Three charged spinless bosons on a sphere around a monopole

Three charged spinless bosons move on a continuous sphere of radius R = 5 bohr, pierced evenly by two flux quanta (all Landau levels, no Zeeman term). In units of R and ħ²/mR², and with kinetic momenta π, H = Σ½πᵢ² + ΣV over three pairs, with V = 5/r along the chord r. E is the lowest level with L = 1.

Bounds are rounded outwards (lower ones down, upper ones up); a tiny safety margin can shift even round values. Gaps come from the printed numbers.

Shells l = 1, 2, 3, 4, … have energies 0.5, 2.5, 5.5, 9.5, … This symmetry first occurs in the configuration (1)³, and has 1, 1, 2, 1, 2, 2, 2, … multiplets at kinetic energies 1.5, 3.5, 5.5, 6.5, 8.5, 10.5, 11.5, … So r ≤ 2 gives E ≥ 1.5 + 3 × 2.5 = 9.

In Legendre polynomials 1/r = ΣPₖ and r = 4/3 − (4/5)P₁ − (4/21)P₂ − (4/45)P₃ − … By exchange symmetry and angular momentum J, that state and the first of some other symmetries have these numbers of pairs.
pair | J | ⟨1/r⟩ = ⟨P₀⟩ + ⟨P₁⟩ + … | ⟨r⟩ | L = 1 | L = 3 | L = 0 | L = 4
(1)², symmetric | 0 | 1 − 1/2 + 1/10 = 3/5 | 12/7 | 5/3 | 0 | 0 | 0
(1)², symmetric | 2 | 1 + 1/4 + 1/100 = 63/50 | 198/175 | 4/3 | 3 | 1 | 1
(1)(2), symmetric | 1 | 1 − 1/5 − 1/5 + 3/35 = 24/35 | 32/21 | 0 | 0 | 2 | 0
(1)(2), symmetric | 3 | 1 + 7/15 + 3/35 + 1/245 = 1144/735 | 416/441 | 0 | 0 | 0 | 2
For L = 1, first order is 1.5 + 5 × (1.0000 + 1.6800), so E ≤ 14.901. Bazley's V ≥ Π(ΠV⁻¹Π)⁻¹Π, with Π projecting on this configuration, puts 1/⟨r⟩ for ⟨1/r⟩, giving 1.5 + 5 × (0.9722 + 1.1785) ≈ 12.254, but the untouched levels start at 3.5, so only that much is proved.

Projecting V + c on all products under a kinetic cut leaves the others above cut − 3c. For example 1/(V + 10.7) ≈ 0.0668 − 0.0146P₁ − 0.00946P₂ − 0.00666P₃ − … Against Rayleigh–Ritz there, relative to the Coulomb shift 10.8:
cut | multiplets | c | lower | upper | gap | time
5.5 | 2 | 0 | 5.500 | 13.583 | 75% | 10 ms
10.5 | 7 | 0 | 10.500 | 12.329 | 17% | 40 ms
16.5 | 16 | 1.4 | 12.283 | 12.300 | 0.16% | 0.10 s
26.5 | 34 | 4.7 | 12.2871 | 12.2967 | 0.089% | 0.23 s
44.5 | 74 | 10.7 | 12.2890 | 12.2947 | 0.053% | 6.0 s (with set-up for all rows)
At the last cut c = 0 would give 12.2874. Altogether 12.2890 ≤ E ≤ 12.2947. In the trial state's main configurations, the projected (and trial) state has weight 0.709 (0.704) in (1)³, 0.175 (0.177) in (1)²(2), 0.104 (0.106) in (1)(2)², 0.007 (0.008) in (1)(2)(3) and 0.002 (0.002) in (1)²(3), and its pairs average P₁ ≈ −0.322 (−0.323), P₂ ≈ −0.042 (−0.043) and P₃ ≈ 0.028 (0.029).

The same method encloses those other symmetries' lowest levels.
symmetry | first in | first order | lowest level | against E
L = 3 | (1)³ | 1.5 + 5 × (3.7800) ≈ 20.400 | [13.637, 13.649] | 1.3423 to 1.3600 above
L = 0 | (1)²(2) | 3.5 + 5 × (1.2600 + 1.3714) ≈ 16.657 | [14.7057, 14.7139] | 2.4110 to 2.4249 above
L = 4 | (1)²(2) | 3.5 + 5 × (1.2600 + 3.1129) ≈ 25.365 | [16.946, 16.959] | 4.6513 to 4.6700 above